Two unequal rooms joined by two doors

The hard box 0 < x < 15, 0 < y < 12 has a thin hard wall at x = 9, open for 1 < y < 3 and 5 < y < 10. Bound the lowest levels of the continuum −∇².

Bounds, including those on the lowest level's shift, are rounded outwards (lower ones down, upper ones up). Gaps, percentages and the shift come from the printed numbers.

Without the wall, the first levels are 41π²/3600 = 0.1124 and 89π²/3600 = 0.2440. With the doors shut, the first is 25π²/1296 = 0.1903859. At energy E, the mode sin qy with q = mπ/12 has κ = √(q² − E), and with unit value at the wall and zero at both ends, its slope drops there by D = κ(coth 9κ + coth 6κ).

Weinstein's method lowers the levels by relaxing ψ = 0 on the wall to the single condition ∫gψ dy = 0. Take g = 3 on (0.75, 1), 4 on (3, 3.25), 3 on (3.25, 4.75), 12 on (4.75, 5), 10 on (10, 10.25) and 1 on (10.25, 12), so that G = ∫g sin qy dy = [3 cos(3q/4) − 3 cos(q) + 4 cos(3q) − cos(13q/4) + 9 cos(19q/4) − 12 cos(5q) + 10 cos(10q) − 9 cos(41q/4) − cos(12q)]/q. At E = 0.162:

m | κ | D | G | G²/D ≤
1 | 0.30571i | −0.8258 | 9.215 | −102.8
2 | 0.3349 | 0.6837 | 3.967 | 23.1
3 | 0.6744 | 1.349 | 2.717 | 5.5
4 | 0.9668 | 1.934 | −9.314 | 44.9
5 | 1.2456 | 2.491 | −0.290 | 0.1
6 | 1.5184 | 3.037 | 0.970 | 0.4
7 | 1.788 | 3.576 | 4.773 | 6.4
8 | 2.0554 | 4.111 | 2.213 | 1.2
9 | 2.3216 | 4.643 | −2.784 | 1.7
10 | 2.587 | 5.174 | 2.202 | 1.0

The later terms add at most 17.1, for a total of at most −1.4. A negative total means that the constraint removes the one level below E, so λ₁ ≥ 0.162. From above, let ψ solve −∇²ψ = Eψ in each room. Across the doors it is piecewise linear, with 0 at the ends and 1 at 1.5, 1 at 2, 1 at 2.5, 4 at 5.5, 6 at 7.5 and 3 at 9.5. Its transform is F = [−2 sin(q) + 2 sin(3q/2) + 2 sin(5q/2) − 2 sin(3q) − 8 sin(5q) + 7 sin(11q/2) + 5/2 sin(15q/2) + 9/2 sin(19q/2) − 6 sin(10q)]/q². At E = 0.166:

m | κ | D | F | F²D ≤
1 | 0.31219i | −1.003 | 19.155 | −368.0
2 | 0.3289 | 0.6725 | −10.069 | 68.2
3 | 0.6715 | 1.343 | −4.446 | 26.6
4 | 0.9647 | 1.929 | 9.249 | 165.1
5 | 1.244 | 2.488 | 0.005 | 0.1
6 | 1.517 | 3.034 | −0.663 | 1.4
7 | 1.7867 | 3.573 | −2.149 | 16.6
8 | 2.0544 | 4.109 | −0.888 | 3.3
9 | 2.3207 | 4.641 | 1.071 | 5.4
10 | 2.586 | 5.172 | −0.836 | 3.7

The later terms add at most 65.2, for a total of at most −12.4. This has the sign of ∫|∇ψ|² − Eψ², so λ₁ ≤ 0.166. With several functions of each kind the sums become matrices, whose negative eigenvalues count the levels. The first row below starts afresh, with a constant g on each piece of wall and a single hat function in each door, and later rows subdivide these, most finely near the wall's tips.

functions g, ψ | λ₁ | λ₂ | λ₃ | λ₄ | λ₁'s gap/shift | time
3, 2 | 0.158 to 0.172 | 0.268 to 0.288 | 0.3778 to 0.3878 | 0.466 to 0.484 | 52% | 0.2 s
13, 10 | 0.1627 to 0.1647 | 0.2747 to 0.2775 | 0.3817 to 0.3833 | 0.4736 to 0.4760 | 7.4% | 0.2 s
23, 20 | 0.16325 to 0.16369 | 0.2754 to 0.2761 | 0.3821 to 0.3825 | 0.4742 to 0.4747 | 1.6% | 0.3 s
47, 42 | 0.163417 to 0.163466 | 0.2756 to 0.2758 | 0.3822 to 0.3824 | 0.4743 to 0.4745 | 0.18% | 0.6 s

The shift of λ₁ from the shut room is 0.02691 to 0.02697, and the table divides by the first. That is 35% of what removing the wall would give, with 58% of it open.